Adsorbed layer on the triangular lattice, with a hard core, V₄ and V₆

The infinite triangular lattice consists of the integer points (x, y), with metric R² = x² + xy + y². Each site has an occupation n = 0 or 1, and H = Σ V nᵢnⱼ, counting each pair once, with couplings labelled by symmetry class. No two particles may form a pair of class 1, 2 or 3. The particles model adatoms on the fcc hollow sites of a (111) face, ignoring any lower symmetry of the substrate.

class | R² | example | pairs per site
1 | 1 | (0,0) to (1,0) | 3
2 | 3 | (0,0) to (1,1) | 3
3 | 4 | (0,0) to (2,0) | 3
4 | 7 | (0,0) to (2,1) | 6
6 | 12 | (0,0) to (2,2) | 3

Bound the least energy per site E₀ at each coverage θ from 0 to close packing, for (V₄, V₆) = (6, −1), (5, −3) and (1, −1).

With spatial averages θ = ⟨n⟩ and P = ⟨nᵢnⱼ⟩, the energy per site is E = 6V₄P₄ + 3V₆P₆. An inequality that holds in every state of a small cluster can be averaged over all the cluster's symmetry images. That makes it a linear constraint on these moments in any configuration, periodic or not. Below, a, b, c, … are the values on a cluster's sites, in order, and brackets give the classes of their pairs. Coexisting domains of two structures attain the chord between their points (θ, E). Kanamori's method proves a chord to be E₀ by writing E minus the chord as a sum of nonnegative terms.

For (6, −1), E = 36P₄ − 3P₆. A search of periodic cells suggests these structures, with moments (θ, P₄, P₆):
I: the empty lattice; (0, 0, 0); E = 0
II: particles only at (0,0), with periods (2,2), (−2,4) (12-site 2√3×2√3 cell); (1/12, 0, 1/12); E = −1/4
III: particles only at (0,0), with periods (3,0), (0,3) (9-site 3×3 cell); (1/9, 0, 0); E = 0
IV: particles only where 2x − y ≡ 0 mod 7 (7-site √7×√7 cell); (1/7, 1/14, 0); E = 18/7

On the pair a (0,0), b (2,2) [in class 6], L₁ = ⟨b(1−a)⟩ = θ − P₆ ≥ 0.
Chord I–II is exact, as E + 3θ = 3L₁ + 36P₄ ≥ 0.
On the 13-site cluster a (0,−1), b (1,−1), c (2,−1), d (−1,0), e (0,0), f (1,0), g (2,0), k (−1,1), l (0,1), m (1,1), o (2,1), p (−1,2), r (0,2), add these lines, whose means follow the arrows:
  2a − (b + c + d + e + f + g + k + l + m + p + r) → −9θ
  ap + bp + br + cd + ck + cr + dm + dr + gk + gp − 2(ag + am) → 6P₄
  −3ao → −3P₆
  cp + dg − 2ar → 0, in a further class 5, with R² = 9
Over 39 allowed states the least sum is −1, so L₂ = 1 − 9θ + 6P₄ − 3P₆ ≥ 0.
Chord II–III is exact, as E − (9θ − 1) = L₂ + 30P₄ ≥ 0.
On a (2,−1), b (0,0), c (1,0), d (2,0), e (3,0), f (0,1), g (1,1), k (2,1), l (0,2), m (1,2), o (2,2), add:
  −(a + c + d + e + f + g + k + l + m) → −9θ
  al + am + ef + el → 4P₄
  −bo → −P₆
Over 23 allowed states the least sum is −1, so L₃ = 1 − 9θ + 4P₄ − P₆ ≥ 0.
Chord III–IV is exact, as E − (81θ − 9) = 9L₃ + 6P₆ ≥ 0.
On (0,0), (2,1), (1,2) [bc excluded; ab, ac in class 4], the integer N = b+c−a has ⟨N⟩ = θ and ⟨N²⟩ = 3θ − 4P₄, so N(N−1) ≥ 0 gives L₄ = θ − 2P₄ ≥ 0.
Also 1/7 − θ = (1/7)L₃ + (2/7)L₄ + (1/7)P₆, so IV is close-packed.

So at chemical potential μ the ground state has θ = 1/12 for −3 < μ < 9 and θ = 1/9 for 9 < μ < 81. A linear program at fixed θ also bounds E₀, starting from the range that the one-site moment leaves each term alone (Fréchet's inequalities). The table gives its bound at the θ of II, III and IV as larger clusters are admitted, and the worst gap there, relative to |E| = 18/7 of IV.

θ | 1/12 | 1/9 | 1/7 | gap
each term alone (Fréchet) | −1/4 | −1/3 | −3/7 | 117%
plus L on ≤ 3 sites | −1/4 | −1/3 | −3/7 | 117%
plus L on ≤ 11 sites | −1/4 | 0 | 18/7 | 0
plus L on ≤ 13 sites | −1/4 | 0 | 18/7 | 0

For (5, −3), E = 30P₄ − 9P₆. The candidates are:
I: θ = 0, E = 0
II: θ = 1/12, E = −3/4
III: θ = 1/9, E = 0
V: particles only where 2x − y ≡ 0 mod 8 (8-site cell); (1/8, 1/24, 1/24); E = 7/8
IV: θ = 1/7, E = 15/7

Chord I–II is exact, as E + 9θ = 9L₁ + 30P₄ ≥ 0.
Chord II–III is exact, as E − (27θ − 3) = 3L₂ + 12P₄ ≥ 0.
Chord III–V is exact, as E − (63θ − 7) = L₂ + 6L₃ ≥ 0.
On a (0,0), b (1,0), c (0,1), d (2,2) [ab, ac, bc excluded; bd, cd in 4; ad in 6], N = a+b+c−d has ⟨N⟩ = 2θ and ⟨N²⟩ = 4θ − 4P₄ − 2P₆, so N(N−1) ≥ 0 gives L₅ = θ − 2P₄ − P₆ ≥ 0.
Chord V–IV is exact, as E − (71θ − 8) = 8L₃ + L₅ ≥ 0.
So θ = 1/12 for −9 < μ < 27, θ = 1/9 for 27 < μ < 63 and θ = 1/8 for 63 < μ < 71. At θ = 1/7 the linear program's bound, with Fréchet's inequalities always kept, drops from 15/7 to 10/7 without L₃. No other single L matters there.

For (1, −1), E = 6P₄ − 3P₆. The candidates are:
I: θ = 0, E = 0
II: θ = 1/12, E = −1/4
V: θ = 1/8, E = 1/8
IV: θ = 1/7, E = 3/7

Chord I–II is exact, as E + 3θ = 3L₁ + 6P₄ ≥ 0.
Chord II–V is exact, as E − (9θ − 1) = L₂ ≥ 0.
Chord V–IV is exact, as E − (17θ − 2) = 2L₃ + L₅ ≥ 0.
So θ = 1/12 for −3 < μ < 9 and θ = 1/8 for 9 < μ < 17. At θ = 1/7 the linear program's bound drops from 3/7 to 2/7 without L₃. No other single L matters there.

The searches whose results were kept took 0.3 s, with candidate clusters and inequalities already listed.